The best order of 9 unequal parallel dipoles in a linear harmonic trap

9 classical particles move on the x axis: 7 of kind A (moment q = 1, trap energy 0.5x² − 0.5x), 1 of kind B (moment q = 4, trap energy 2x²) and 1 of kind C (moment q = 4, trap energy 2x² − 0.4x). A pair at distance r adds qq′/r³. Find the order in the ground state, and enclose its energy E₀.

Bounds, including the cost of other orders, are rounded outwards (lower ones down, upper ones up), and the closest rival's energy down and its slack up. Percentages come from the printed bounds.

In a fixed order each pair energy is convex in x′ − x, so it lies above its tangent at trial positions, a constant force 3qq′/r⁴. The particles then decouple. With G the net force on one from the others and the linear term, minimizing kx²/2 − Gx, where k = q, gives E ≥ E_trial − Σ (kx − G)²/(2k) for that whole order. Take AABCAAAAA at −3.436, −2.46, −1.27, 0.172, 1.227, 1.994, 2.78, 3.617, 4.569. For each later particle, a row gives the distance, the pair energy and the force on that particle.
A₁ | 0.976, 1.0756, 3.30615 | 2.166, 0.39363, 0.54519 | 3.608, 0.08516, 0.07081 | 4.663, 0.00986, 0.00635 | 5.43, 0.00625, 0.00345 | 6.216, 0.00416, 0.00201 | 7.053, 0.00285, 0.00121 | 8.005, 0.00195, 0.00073
A₂ | 1.19, 2.37366, 5.98403 | 2.632, 0.21938, 0.25006 | 3.687, 0.01995, 0.01623 | 4.454, 0.01132, 0.00762 | 5.24, 0.00695, 0.00398 | 6.077, 0.00446, 0.0022 | 7.029, 0.00288, 0.00123
B₃ | 1.442, 5.3361, 11.10146 | 2.497, 0.25692, 0.30868 | 3.264, 0.11503, 0.10573 | 4.05, 0.06021, 0.0446 | 4.887, 0.03427, 0.02104 | 5.839, 0.02009, 0.01032
C₄ | 1.055, 3.40645, 9.6866 | 1.822, 0.66132, 1.0889 | 2.608, 0.2255, 0.25939 | 3.445, 0.09783, 0.0852 | 4.397, 0.04705, 0.0321
A₅ | 0.767, 2.21623, 8.66842 | 1.553, 0.26698, 0.51575 | 2.39, 0.07325, 0.09195 | 3.342, 0.02679, 0.02405
A₆ | 0.786, 2.05936, 7.86015 | 1.623, 0.23391, 0.43236 | 2.575, 0.05857, 0.06824
A₇ | 0.837, 1.70539, 6.11251 | 1.789, 0.17465, 0.29287
A₈ | 0.952, 1.15902, 3.65236
particle | G | kx | slack
A₁ | −3.4359 | −3.436 | 5.0×10⁻⁹
A₂ | −2.4592 | −2.46 | 3.2×10⁻⁷
B₃ | −5.06261 | −5.08 | 3.8×10⁻⁵
C₄ | 0.67014 | 0.688 | 4.0×10⁻⁵
A₅ | 1.21769 | 1.227 | 4.3×10⁻⁵
A₆ | 2.01337 | 1.994 | 0.00019
A₇ | 2.7805 | 2.78 | 1.3×10⁻⁷
A₈ | 3.59411 | 3.617 | 0.00026
A₉ | 4.5819 | 4.569 | 8.3×10⁻⁵
The rows' pair energies sum to 1.57946 + 2.6386 + 5.82262 + 4.43815 + 2.58325 + 2.35184 + 1.88004 + 1.15902, and the trap adds 31.58372. The minimum for AABCAAAAA is therefore in [54.0360, 54.0368].

trial for AABCAAAAA | lower | upper | gap/E₀
equal spacing 1 from −3.2, matched to the equilibrium | −309 | 64 | 690%
equilibrium rounded to 0.1 | 38 | 55 | 31%
equilibrium rounded to 0.01 | 53.74 | 54.04 | 0.56%
equilibrium rounded to 0.001 | 54.03607 | 54.03673 | 0.0012%

The closest rival, AAABCAAAA, taken at −3.63, −2.68, −1.83, −0.73, 0.69, 1.78, 2.59, 3.44, 4.4, has the unbalanced forces −0.051, 0.178, −0.162, −0.148, 0.176, 0.124, −0.114, −0.073, 0.06, so it can't go below its energy less its slack, 54.320 − 0.056 = 54.264. Certifying all 72 orders at their equilibria, in interval arithmetic, took 0.2 s. The table has the lowest 14 and the highest two.
rank | order | spacings | E, at least
1 | AABCAAAAA | 0.98, 1.19, 1.44, 1.06, 0.77, 0.79, 0.84, 0.95 | 54.03671
2 | AAABCAAAA | 0.95, 0.85, 1.10, 1.42, 1.09, 0.81, 0.85, 0.96 | 54.319
3 | AABACAAAA | 0.97, 1.18, 1.06, 1.04, 1.08, 0.80, 0.85, 0.96 | 54.381
4 | AACBAAAAA | 0.98, 1.19, 1.43, 1.06, 0.77, 0.79, 0.84, 0.95 | 54.611
5 | AAACBAAAA | 0.95, 0.85, 1.10, 1.41, 1.09, 0.81, 0.85, 0.96 | 54.886
6 | ABACAAAAA | 1.35, 1.09, 1.05, 1.05, 0.76, 0.78, 0.83, 0.95 | 55.024
7 | AACABAAAA | 0.97, 1.18, 1.05, 1.04, 1.08, 0.80, 0.85, 0.96 | 55.22
8 | ABCAAAAAA | 1.36, 1.47, 1.03, 0.74, 0.75, 0.77, 0.83, 0.94 | 55.40
9 | AAABACAAA | 0.95, 0.84, 1.09, 1.05, 1.04, 1.14, 0.87, 0.97 | 55.44
10 | ACABAAAAA | 1.36, 1.08, 1.05, 1.05, 0.76, 0.78, 0.83, 0.95 | 55.87
11 | ACBAAAAAA | 1.36, 1.46, 1.03, 0.74, 0.75, 0.77, 0.83, 0.94 | 55.99
12 | ABAACAAAA | 1.35, 1.06, 0.75, 1.02, 1.07, 0.80, 0.84, 0.96 | 56.06
13 | AAAABCAAA | 0.94, 0.83, 0.78, 1.05, 1.42, 1.15, 0.87, 0.98 | 56.20
14 | AABAACAAA | 0.97, 1.18, 1.04, 0.74, 1.01, 1.13, 0.86, 0.97 | 56.21
71 | BAAAAAAAC | 1.05, 0.72, 0.70, 0.69, 0.68, 0.69, 0.71, 1.02 | 74.20
72 | CAAAAAAAB | 1.05, 0.72, 0.69, 0.68, 0.68, 0.69, 0.70, 1.01 | 76.69
The first equilibrium's energy is at most 54.03672. So 54.03671 ≤ E₀ ≤ 54.03672, and the ground state is AABCAAAAA. Any other order costs at least 0.28 more, about 0.52% of E₀.